Band minimum with Rashba spin–orbit coupling, in a centred rectangular lattice with plane group cm

A spin-½ particle in the infinite plane has H = p² + 0.6 p₁σy − 0.6 p₂σx + V, where p₁ and p₂ are the components of −i∇ along ∇x and across it (on the side of ∇y), and

V = 0.8 C₁ + 0.3 C₂
C₁ = cos x cos y
C₂ = sin 2y

The coordinates are the phases bᵢ·r of the conventional cell's reciprocal basis, so ∇² = ∂x² + 1.5∂y², with energies in units of ħ²b₁²/2m. Reciprocal vectors G = (h, j) have integer entries with h + j even, and |G|² = h² + 1.5j². Bound its least energy E₁ over all Bloch vectors.

Bounds are rounded outwards (lower ones down, upper ones up), and squared distances are rounded up. Percentages come from the printed numbers.

Term by term V ≥ −(0.8×1 + 0.3×1) = −1.1, and subdividing the cell proves V ≥ v = −0.956. First bound E₀, the least energy of p² + V, whose eigenfunction is positive and so fully symmetric.

function | t = p² | mean square
f₁ = 1 | 0 | 1
f₂ = cos x cos y | 2.5 | 1/4
f₃ = cos x sin y | 2.5 | 1/4
f₄ = cos 2x | 4 | 1/2
f₅ = cos 2y | 6 | 1/2
f₆ = sin 2y | 6 | 1/2
f₇ = cos 2x cos 2y | 10 | 1/4
f₈ = cos x sin 3y | 14.5 | 1/4

C₁f₁ = f₂
C₂f₁ = f₆
Vf₁ = 0.8 f₂ + 0.3 f₆
C₁f₂ = (1/4) f₁ + (1/4) f₄ + (1/4) f₅ + (1/4) f₇
C₂f₂ = (1/2) f₃ + (1/2) f₈
Vf₂ = 0.2 f₁ + 0.15 f₃ + 0.2 f₄ + 0.2 f₅ + 0.2 f₇ + 0.15 f₈

Orthogonal to f₁ and f₂, p² + V ≥ t + v ≥ 2.5 − 0.956 = 1.544. So E = −0.073 is a lower bound if the Schur complement of p² + V − E on f₁ and f₂ is nonnegative. Each other function lowers that by at most the product of its couplings over t + v − E, which leaves [[a, b], [b, c]], with
a = 0.073 − 0.045/5.117 ≥ 0.0642
c = 0.64325 − 0.005625/1.617 − 0.02/3.117 − 0.02/5.117 − 0.01/9.117 − 0.005625/13.617 ≥ 0.6279
b = 0.2
As a > 0 and ac ≥ b², E₀ ≥ −0.073. From above, f₁ + u f₂ has energy (0.4 u + 0.625 u²)/(1 + 0.25 u²), and u = −0.31 gives E₀ ≤ −0.062. More functions give −0.07108 ≤ E₀ ≤ −0.07107.

Without V the least energy is min [p² − 0.6 |p|] = −0.09, so E₁ ≥ −1.0460. Multiplying the minimizing spinor plane wave by that eigenfunction gives E₁ ≤ E₀ − 0.09 ≤ −0.1610. Completing squares, H = (p₁ + 0.3σy)² + (p₂ − 0.3σx)² − 0.18 + V. A gauge field, even a matrix one, can't bring the kinetic energy below that of the spinor's modulus, so this diamagnetic inequality gives E₁ ≥ E₀ − 0.18 ≥ −0.2511. Or give a share s of p² to the spin terms and the rest to V, and add the two parts' least energies. These rows include the best of s = 0.1, 0.2, …, 0.9:

s | spin part ≥ | lattice part ≥ | E₁ ≥
0.3 | −0.3000 | −0.1009 | −0.4009
0.5 | −0.1800 | −0.1395 | −0.3195
0.7 | −0.1286 | −0.2221 | −0.3507

V's symmetries, with the spin turned to match, and time reversal leave 1/4 of the zone, a quadrilateral with corners Γ = (0, 0), (1, 0), (1, 1/6) and (0, 5/6). Keep 82 spinor waves, and use H ≥ p² − 0.6 |p| − 0.956 on the rest, with |p| ≥ |G| − max |k|, in a Schur complement at energy 1.1, to get a lower matrix. Cut the domain into cells, and let μ be the lower matrix's least eigenvalue at k, which is at most the lowest band there. For any point c, μ − |k − c|² is concave in k, so its least value at the corners bounds the whole cell. With rounded entries, eight triangles give E₁ ≥ −0.1886:

corners | μ there | c | squared distance to c | least difference
Γ, (1/4, 1/4), (0, 5/12) | −0.0819, −0.1570, −0.1276 | (0.1, 0.24) | 0.0964, 0.0227, 0.0569 | −0.1845
Γ, (1/2, 0), (1/2, 1/12) | −0.0819, −0.1315, −0.1273 | (0.3, 0.02) | 0.0906, 0.0406, 0.0461 | −0.1734
Γ, (1/2, 1/12), (1/2, 1/2) | −0.0819, −0.1273, 0.0550 | (0.27, 0.15) | 0.1067, 0.0596, 0.2367 | −0.1886
(0, 5/12), (1/2, 1/2), (0, 5/6) | −0.1276, 0.0550, 0.1945 | (0.07, 0.43) | 0.0052, 0.1923, 0.2490 | −0.1373
(1/4, 1/4), (1/2, 1/2), (0, 5/12) | −0.1570, 0.0550, −0.1276 | (0.16, 0.31) | 0.0135, 0.1698, 0.0427 | −0.1705
(1/2, 0), (1, 0), (1/2, 1/12) | −0.1315, 0.2571, −0.1273 | (0.5, 0.02) | 0.0006, 0.2506, 0.0061 | −0.1334
(1/2, 1/12), (1, 0), (1, 1/6) | −0.1273, 0.2571, 0.1945 | (1/2, 1/12) | 0, 0.2605, 0.2605 | −0.1273
(1/2, 1/12), (1, 1/6), (1/2, 1/2) | −0.1273, 0.1945, 0.0550 | (0.5, 0.15) | 0.0067, 0.2505, 0.1838 | −0.1340

Ritz's value at about (0.303, 0), found by the bisection below, gives E₁ ≤ −0.167703. The slack is the distance to the best upper bound, as a share of E₀ − E₁ ≈ 0.0966. Now bisect the worst cell repeatedly, each half keeping its parent's bound if that is better. Here the corner values and distances aren't rounded.

method | E₁ ≥ | slack | time
diamagnetic | −0.2511 | 86% | –
sharing, s = 0.5 | −0.3195 | 157% | –
two triangles | −0.3162 | 154% | 7 ms
eight triangles | −0.1864 | 19% | 41 ms
30 triangles | −0.1695 | 1.9% | 0.2 s
120 triangles | −0.167704 | 0.0010% | 1.4 s

So −0.167704 ≤ E₁ ≤ −0.167703. At Γ the band is at least −0.0819, so the minimum isn't there. The spin terms gain between 1.07 and 1.08 times what they do without V. At other couplings:

spin–orbit terms times | E₀ − E₁ | without V | a near-best k
0.5 | [0.0239, 0.0240] | 0.0225 | (0.15, 0)
1 | [0.0966, 0.0967] | 0.0900 | (0.30, 0)
1.5 | [0.2204, 0.2205] | 0.2025 | (0.46, 0)